23 free fermions in a polyomino of 15 squares

A B C D · ·
E F G H I ·
J K L M N O

A to O are unit squares. Spinless fermions fill the lowest 23 levels λₙ of the continuum −∇² in their union, which has hard walls. Bound each level and the total energy. Do these levels obey Pólya's conjecture?

Bounds are rounded outwards (lower ones down, upper ones up), and the levels' ratios to Pólya's bound are rounded down. Gaps and percentages come from the printed bounds.

With area 15, the Li–Yau bound on the sum is 2π×23²/15 ≥ 221.5. Cutting the region into rectangles, and freeing each side that isn't entirely wall, lowers every level. A rectangle's levels are π² times the sum of (half-waves/length)² along x and y:

piece | size | hard on | levels/π²
ABCDEFGHJKLM | 4×3 | left, bottom, top | (1/8)² + (1/3)² = 73/576; (3/8)² + (1/3)² = 145/576; (1/8)² + (2/3)² = 265/576; (5/8)² + (1/3)² = 289/576; (3/8)² + (2/3)² = 337/576; (5/8)² + (2/3)² = 481/576; (7/8)² + (1/3)² = 505/576; (1/8)² + 1 = 65/64; (3/8)² + 1 = 73/64; (7/8)² + (2/3)² = 697/576; (9/8)² + (1/3)² = 793/576; (5/8)² + 1 = 89/64; (9/8)² + (2/3)² = 985/576; (7/8)² + 1 = 113/64; (1/8)² + (4/3)² = 1033/576; (3/8)² + (4/3)² = 1105/576; (11/8)² + (1/3)² = 1153/576; (5/8)² + (4/3)² = 1249/576; too high: (9/8)² + 1 = 145/64
IN | 1×2 | bottom, top | 0 + (1/2)² = 1/4; 0 + 1 = 1; 1 + (1/2)² = 5/4; 1 + 1 = 2; too high: 0 + (3/2)² = 9/4
O | 1×1 | right, bottom, top | (1/2)² + 1 = 5/4; too high: (3/2)² + 1 = 13/4

Hard partitions raise every level:

piece | size | levels/π²
ABCDEFGHJKLM | 4×3 | (1/4)² + (1/3)² = 25/144; (1/2)² + (1/3)² = 13/36; (1/4)² + (2/3)² = 73/144; (3/4)² + (1/3)² = 97/144; (1/2)² + (2/3)² = 25/36; (3/4)² + (2/3)² = 145/144; (1/4)² + 1 = 17/16; 1 + (1/3)² = 10/9; (1/2)² + 1 = 5/4; 1 + (2/3)² = 13/9; (3/4)² + 1 = 25/16; (5/4)² + (1/3)² = 241/144; (1/4)² + (4/3)² = 265/144; 1 + 1 = 2; (5/4)² + (2/3)² = 289/144; (1/2)² + (4/3)² = 73/36; (3/4)² + (4/3)² = 337/144; (3/2)² + (1/3)² = 85/36; (5/4)² + 1 = 41/16; (3/2)² + (2/3)² = 97/36; too high: 1 + (4/3)² = 25/9
I | 1×1 | 1 + 1 = 2; too high: 1 + 2² = 5
NO | 2×1 | (1/2)² + 1 = 5/4; 1 + 1 = 2; too high: (3/2)² + 1 = 13/4

Crouzeix–Raviart levels μₙ on triangles of diameter at most h give 1/λₙ ≤ 1/μₙ + (0.1893h)² (Liu). This proves λ₂₅ ≥ 26.6, which lets the Lehmann–Goerisch method turn 24 piecewise polynomial Ritz functions into lower bounds. Level by level, there are four lower bounds and two upper ones:

n | ≥ cut | ≥ enclosing 6×3 box | ≥ Liu | ≥ Lehmann | ≤ Ritz | ≤ partitioned
1 | 1.25 | 1.37 | 1.60 | 1.6076 | 1.6077 | 1.72
2 | 2.46 | 2.19 | 3.01 | 3.0325 | 3.0326 | 3.57
3 | 2.48 | 3.56 | 4.69 | 4.7198 | 4.7199 | 5.01
4 | 4.54 | 4.66 | 5.13 | 5.1648 | 5.1649 | 6.65
5 | 4.95 | 5.48 | 6.62 | 6.6708 | 6.6709 | 6.86
6 | 5.77 | 5.48 | 7.33 | 7.3983 | 7.3984 | 9.94
7 | 8.24 | 6.85 | 9.56 | 9.6704 | 9.6706 | 10.49
8 | 8.65 | 7.95 | 10.05 | 10.1620 | 10.1622 | 10.97
9 | 9.86 | 8.77 | 10.42 | 10.5149 | 10.5150 | 12.34
10 | 10.02 | 10.14 | 11.67 | 11.7872 | 11.7873 | 12.34
11 | 11.25 | 10.96 | 12.60 | 12.7580 | 12.7582 | 14.26
12 | 11.94 | 10.96 | 13.08 | 13.2672 | 13.2674 | 15.43
13 | 12.33 | 11.24 | 14.70 | 14.9144 | 14.9146 | 16.52
14 | 12.33 | 12.33 | 15.84 | 16.0579 | 16.0582 | 18.17
15 | 13.58 | 14.25 | 16.14 | 16.4076 | 16.4078 | 19.74
16 | 13.72 | 14.25 | 17.87 | 18.1106 | 18.1116 | 19.74
17 | 16.87 | 14.53 | 18.79 | 19.1195 | 19.1202 | 19.74
18 | 17.42 | 16.72 | 19.35 | 19.7391 | 19.7393 | 19.81
19 | 17.70 | 17.82 | 19.50 | 19.8258 | 19.8272 | 20.02
20 | 18.93 | 17.82 | 20.83 | 21.2158 | 21.2183 | 23.10
21 | 19.73 | 18.64 | 21.98 | 22.4306 | 22.4336 | 23.31
22 | 19.75 | 18.64 | 22.96 | 23.4842 | 23.4882 | 25.30
23 | 21.40 | 19.73 | 24.30 | 24.8602 | 24.8706 | 26.60

Below, bracketing sums the cut and partitioned columns, and the finer Liu row and the last row sum theirs. The other rows are separate runs. Rows with a polynomial degree use Lehmann–Goerisch and Ritz, on meshes that are plain or graded towards the re-entrant corners. Liu's totals are compared with the last upper bound.

method | size | total ≥ | total ≤ | gap/upper | time
bracketing | 3 and 3 pieces | 265 | 342 | 23% | –
Liu, h = 0.50 | 342 edges | 251.1 | – | 20% | 60 ms
Liu, h = 0.13 | 5688 edges | 308.0 | – | 1.6% | 1.0 s
degree 2 | 103 functions | no bound, as Ritz value 24 is 29.91 | 342.3 | – | 8 ms
degree 3 | 244 functions | 296 | 315 | 6.0% | 40 ms
degree 3, graded | 448 functions | 301 | 315 | 4.4% | 60 ms
degree 5, graded | 1866 functions | 312.919 | 312.945 | 0.0083% | 0.2 s

Pólya's λₙ ≥ 4πn/15 holds for all 23: in order, the levels are at least 1.91, 1.80, 1.87, 1.54, 1.59, 1.47, 1.64, 1.51, 1.39, 1.40, 1.38, 1.31, 1.36, 1.36, 1.30, 1.35, 1.34, 1.30, 1.24, 1.26, 1.27, 1.27, 1.29 times as high. Summed, it would give 231.2, or 74% of the last upper bound.